Bottom of the lowest band, from local energies, in a rectangular lattice with plane group p2gg

A particle in the infinite continuum has H = −∇² + V, where

V = −0.8 C₁ − 0.5 C₂ + 0.5 C₃
C₁ = cos x cos y
C₂ = cos 2y
C₃ = sin x sin 2y

The coordinates are the phases bᵢ·r of the cell's reciprocal basis, so ∇² = ∂x² + 0.75∂y², with energies in units of ħ²b₁²/2m. Reciprocal vectors G = (h, j) have integer entries, and |G|² = h² + 0.75j². Bound the least energy E₀, which is measured from V's mean.

Bounds are rounded outwards (lower ones down, upper ones up). Percentages come from the printed numbers.

Term by term V ≥ −(0.8×1 + 0.5×1 + 0.5×1) = −1.8, and subdividing the cell proves V ≥ v = −1.31. To improve on E₀ ≥ −1.31, write H = (∇ + ∇S)†·(∇ + ∇S) + ε, with S real and periodic. Here ε = V + ∇²S − |∇S|² is the local energy of exp(−S). The first term is nonnegative and annihilates exp(−S), so min ε ≤ E₀ ≤ max ε (Barta).

Build S from C₁, C₂ and C₃. Each symmetrized wave C below has −∇²C = tC, so its coefficient in ∇Cᵢ·∇Cⱼ is that in CᵢCⱼ times (tᵢ + tⱼ − t)/2.

wave | t | size at most
C₁ | 1.75 | 1
C₂ | 3 | 1
C₃ | 4 | 1
C₄ = cos 2x | 4 | 1
C₅ = sin 2x sin y | 4.75 | 1
C₆ = cos 2x cos 2y | 7 | 1
C₇ = cos x cos 3y | 7.75 | 1
C₈ = sin 2x sin 3y | 10.75 | 1
C₉ = cos 4y | 12 | 1
C₁₀ = sin x sin 4y | 13 | 1
C₁₁ = cos 2x cos 4y | 16 | 1

C₁² = 1/4 + (1/4) C₂ + (1/4) C₄ + (1/4) C₆, so |∇C₁|² = 7/16 + (1/16) C₂ − (1/16) C₄ − (7/16) C₆
C₁C₂ = (1/2) C₁ + (1/2) C₇, so ∇C₁·∇C₂ = (3/4) C₁ − (3/4) C₇
C₁C₃ = (1/4) C₅ + (1/4) C₈, so ∇C₁·∇C₃ = (1/8) C₅ − (5/8) C₈
C₂² = 1/2 + (1/2) C₉, so |∇C₂|² = 3/2 − (3/2) C₉
C₂C₃ = (1/2) C₁₀, so ∇C₂·∇C₃ = −(3/2) C₁₀
C₃² = 1/4 − (1/4) C₄ − (1/4) C₉ + (1/4) C₁₁, so |∇C₃|² = 1 − (1/2) C₄ + (1/2) C₉ − C₁₁

For S = s₁C₁ + s₂C₂ + s₃C₃, ε has mean −0.4375 s₁² − 1.5 s₂² − s₃², and its terms include C₁ times −0.8 − 1.75 s₁ − 1.5 s₁s₂, C₂ times −0.5 − 3 s₂ − 0.0625 s₁² and C₃ times 0.5 − 4 s₃.

The coefficients −16/35, −1/6 and 0.125 would make ∇²S cancel V. Tuned for a term-by-term estimate, S = −0.53 C₁ − 0.17 C₂ + 0.12 C₃ gives
ε = −0.18064375 − 0.00765 C₁ − 0.00755625 C₂ + 0.02 C₃ + 0.02475625 C₄ + 0.0159 C₅ + 0.12289375 C₆ + 0.13515 C₇ − 0.0795 C₈ + 0.03615 C₉ − 0.0612 C₁₀ + 0.0144 C₁₁.
The waves add up to at most 0.5252 in size, so E₀ ≥ −0.706.

Tuned for the true minimum, S = −0.43 C₁ − 0.14 C₂ + 0.1 C₃ gives
ε = −0.12029375 − 0.1378 C₁ − 0.09155625 C₂ + 0.1 C₃ + 0.01655625 C₄ + 0.01075 C₅ + 0.08089375 C₆ + 0.0903 C₇ − 0.05375 C₈ + 0.0244 C₉ − 0.042 C₁₀ + 0.01 C₁₁.
At (π/2, 0), ε ≈ −0.295, and subdivision proves −0.319 ≤ ε ≤ 0.11 everywhere.

Since min ε is concave in S, it can be maximized numerically, and then proved by subdivision. The listed waves join S in order of their terms' sizes in the last ε above. The shortfall is measured from the upper end of −0.171215 ≤ E₀ ≤ −0.171214, which Ritz's method and a Schur complement give in 456 fully symmetric functions (the ground state is positive, so it has that symmetry).

waves in S | rounded coefficients of C₁, C₂, C₃ | E₀ ≥ | relative shortfall | time
C₁, C₂ and C₃ | −0.42, −0.14, 0.10 | −0.309 | 80% | 33 ms
+ C₆, C₇ | −0.48, −0.14, 0.11 | −0.266 | 55% | 56 ms
+ C₈, C₉, C₁₀ | −0.49, −0.16, 0.12 | −0.208 | 21% | 57 ms
+ C₄, C₅, C₁₁ | −0.49, −0.16, 0.12 | −0.193 | 13% | 80 ms
+ 11 more from the previous row's ε | −0.51, −0.17, 0.12 | −0.1732 | 1.2% | 0.2 s
+ 22 more from the previous row's ε | −0.51, −0.17, 0.12 | −0.17137 | 0.091% | 0.7 s

Second-order perturbation theory gives −0.8²×(1/4)/1.75 − 0.5²×(1/2)/3 − 0.5²×(1/4)/4 ≈ −0.1487, which is provably too high, by about 13% of |E₀|.

Scale V by λ, and compare the first row's bound and relative shortfall with those of the Schur complement on the 5 functions of least t, which lowers λV among the rest to a floor proved afresh for each λ. Barta's bounds use the unrounded coefficients.

λ | E₀ at most | floor of λV | rounded coefficients in S | Barta | Schur
0.25 | −0.00972699 | −0.326 | −0.12, −0.041, 0.031 | −0.02012 (107%) | −0.00972739 (0.0041%)
1 | −0.171214 | −1.31 | −0.42, −0.14, 0.10 | −0.309 (80%) | −0.17173 (0.30%)
4 | −2.28 | −5.21 | −1.0, −0.33, 0.26 | −2.67 (17%) | −2.50 (9.6%)
16 | −14.72 | −20.9 | −2.2, −0.70, 0.57 | −15.16 (3.0%) | −19.8 (35%)

Barta's bound is the higher only at λ = 16.